Three lower bounds compared for an octic potential in two dimensions

(a) A particle in two dimensions has H = −∇² + V with V = r⁸/2 + 2r⁶ − r⁴ (ħ²/2m = 1). E₀ is its lowest energy. Bound E₀ by a solvable potential, by a factorization and by Temple's inequality.
(b) As in (a), with V = r⁸ + 2r⁶ − r⁴.

Bounds are rounded outwards (lower ones down, upper ones up), and energy variances are rounded up. Gaps, percentages and ratios of misses come from the rounded numbers as printed.

(a) The ground state has no node, so work among radial states. Here ∇²ψ = ψ″ + ψ′/r, with weight r.

The harmonic potential V₀ = 9r²/4 has levels eₙ = (3/2)(4n + 2). Since
  V − V₀ + 11/8 = r⁸/2 + 2r⁶ − r⁴ − 9r²/4 + 11/8 = (r² − 3/4)²(r⁴/2 + 68r²/27 + 22/9) + 25r⁶/108 + 5r⁴/96 ≥ 0
min–max gives E₀ ≥ 3 − 11/8 = 13/8.

For real W(r), integrating ‖ψ′ + Wψ‖² by parts gives H = A†A + U, with A = d/dr + W and U = V + div W − W², where div W = W′ + W/r (it is enough to treat ψ that vanish near r = 0). As A†A ≥ 0, E₀ ≥ inf U, and a number lies under U if the difference can be written with no negative term. With W = br⁴ + ar, U = (1/2 − b²)r⁸ + 2r⁶ − 2abr⁵ − r⁴ + 5br³ − a²r² + 2a, and inf U is largest near a = 1.55 and b = 0.707. For W = 7r⁴/10 + 31r/20,
  div W = 7r³/2 + 31/10 and W² = 49r⁸/100 + 217r⁵/100 + 961r²/400
  U = r⁸/100 + 2r⁶ − 217r⁵/100 − r⁴ + 7r³/2 − 961r²/400 + 31/10
  U − 137/50 = (r − 3/4)²[(r − 1)²(r⁴/100 + 7r³/200 + 3323r²/1600 + 224r/75 + 16/25) + 9499r³/4800 + 183727r²/76800] + 3179r³/153600 + 59r²/16384 ≥ 0
so E₀ ≥ 137/50 = 2.74.

Let E₁ be the next level in this sector. The harmonic potential V₀ = 9r² has levels eₙ = 3(4n + 2). Since
  V − V₀ + 8 = r⁸/2 + 2r⁶ − r⁴ − 9r² + 8 = r²(r² − 1)²(r²/2 + 3) + (9/2)(r² − 4/3)² ≥ 0
min–max gives E₁ ≥ 18 − 8 = 10. If E₁ ≥ ρ, then (H − E₀)(H − ρ) ≥ 0, so a state of mean energy η < ρ and variance σ² gives Temple's bounds η − σ²/(ρ − η) ≤ E₀ ≤ η.

For ψ = (1 + r²)φ with φ = e^(−2r²), (H − 3)ψ = (r¹⁰/2 + 5r⁸/2 + r⁶ − 17r⁴ + 5r² + 1)φ. Averaging over the normalized φ², ⟨rⁿ⁺²⟩/⟨rⁿ⟩ = (n + 2)/8, so ⟨r²⟩ = 1/4, ⟨r⁴⟩ = 1/8, ⟨r⁶⟩ = 3/32, ⟨r⁸⟩ = 3/32, ⟨r¹⁰⟩ = 15/128, ⟨r¹²⟩ = 45/256, ⟨r¹⁴⟩ = 315/1024, ⟨r¹⁶⟩ = 315/512, ⟨r¹⁸⟩ = 2835/2048 and ⟨r²⁰⟩ = 14175/4096. Then
  ‖ψ‖² = ⟨r⁴ + 2r² + 1⟩ = 1/8 + 1/2 + 1 = 13/8
  (ψ, (H − 3)ψ) = ⟨r¹²/2 + 3r¹⁰ + 7r⁸/2 − 16r⁶ − 12r⁴ + 6r² + 1⟩ = 45/512 + 45/128 + 21/64 − 3/2 − 3/2 + 3/2 + 1 = 137/512
  ‖(H − 3)ψ‖² = ⟨r²⁰/4 + 5r¹⁸/2 + 29r¹⁶/4 − 12r¹⁴ − 79r¹² − 8r¹⁰ + 304r⁸ − 168r⁶ − 9r⁴ + 10r² + 1⟩ = 14175/16384 + 14175/4096 + 9135/2048 − 945/256 − 3555/256 − 15/16 + 57/2 − 63/4 − 9/8 + 5/2 + 1 = 88403/16384
so η = 3 + (137/512)/(13/8) = 2633/832 and σ² = (88403/16384)/(13/8) − (137/832)² < 3.3. Thus E₀ ≥ 2633/832 − 3.3/(10 − 2633/832) > 2.68.

So 2.74 ≤ E₀ ≤ 3.17, a gap of 14% of the zero-point energy (3.02). Numerically (uncertified) E₀ ≈ 2.993. On the same scale the lower bounds 1.62, 2.74 and 2.68 miss it by 45%, 8.4% and 10%, and the upper by 5.9%. Here the factorization comes 0.313/0.253 ≈ 1.2 times closer than Temple's inequality.

(b) The harmonic potential V₀ = 9r²/4 has levels eₙ = (3/2)(4n + 2). Since
  V − V₀ + 6/5 = r⁸ + 2r⁶ − r⁴ − 9r²/4 + 6/5 = r²(r² − 2/3)²(r² + 10/3) + 3(r² − 5/8)² + r²/54 + 9/320 ≥ 0
min–max gives E₀ ≥ 3 − 6/5 = 9/5.

With W = br⁴ + ar, U = (1 − b²)r⁸ + 2r⁶ − 2abr⁵ − r⁴ + 5br³ − a²r² + 2a, and inf U is largest near a = 1.68 and b = 1.00. For W = r⁴ + 5r/3,
  div W = 5r³ + 10/3 and W² = r⁸ + 10r⁵/3 + 25r²/9
  U = 2r⁶ − 10r⁵/3 − r⁴ + 5r³ − 25r²/9 + 10/3
  U − 2266/729 = (r − 2/3)²[(r − 5/6)²(2r² + 8r/3 + 2/9) + r/27 + 19/54] + r⁴/18 ≥ 0
so E₀ ≥ 2266/729 > 3.108.

The harmonic potential V₀ = 9r² has levels eₙ = 3(4n + 2). Since
  V − V₀ + 57/8 = r⁸ + 2r⁶ − r⁴ − 9r² + 57/8 = (r² − 1)²(r⁴ + 4r² + 4) + 2(r² − 5/4)² ≥ 0
min–max gives E₁ ≥ 18 − 57/8 = 87/8.

For ψ = (1 + r²)φ with φ = e^(−2r²), (H − 3)ψ = (r¹⁰ + 3r⁸ + r⁶ − 17r⁴ + 5r² + 1)φ. Averaging over the normalized φ², ⟨rⁿ⁺²⟩/⟨rⁿ⟩ = (n + 2)/8, so ⟨r²⟩ = 1/4, ⟨r⁴⟩ = 1/8, ⟨r⁶⟩ = 3/32, ⟨r⁸⟩ = 3/32, ⟨r¹⁰⟩ = 15/128, ⟨r¹²⟩ = 45/256, ⟨r¹⁴⟩ = 315/1024, ⟨r¹⁶⟩ = 315/512, ⟨r¹⁸⟩ = 2835/2048 and ⟨r²⁰⟩ = 14175/4096. Then
  ‖ψ‖² = ⟨r⁴ + 2r² + 1⟩ = 1/8 + 1/2 + 1 = 13/8
  (ψ, (H − 3)ψ) = ⟨r¹² + 4r¹⁰ + 4r⁸ − 16r⁶ − 12r⁴ + 6r² + 1⟩ = 45/256 + 15/32 + 3/8 − 3/2 − 3/2 + 3/2 + 1 = 133/256
  ‖(H − 3)ψ‖² = ⟨r²⁰ + 6r¹⁸ + 11r¹⁶ − 28r¹⁴ − 91r¹² − 2r¹⁰ + 305r⁸ − 168r⁶ − 9r⁴ + 10r² + 1⟩ = 14175/4096 + 8505/1024 + 3465/512 − 2205/256 − 4095/256 − 15/64 + 915/32 − 63/4 − 9/8 + 5/2 + 1 = 36491/4096
so η = 3 + (133/256)/(13/8) = 1381/416 and σ² = (36491/4096)/(13/8) − (133/416)² < 5.39. Thus E₀ ≥ 1381/416 − 5.39/(87/8 − 1381/416) > 2.606.

So 3.108 ≤ E₀ ≤ 3.320, a gap of 6.6% of the zero-point energy (3.22). Numerically (uncertified) E₀ ≈ 3.1909. On the same scale the lower bounds 1.800, 3.108 and 2.606 miss it by 43%, 2.6% and 18%, and the upper by 4.0%. Here the factorization comes 0.5849/0.0829 ≈ 7.1 times closer than Temple's inequality.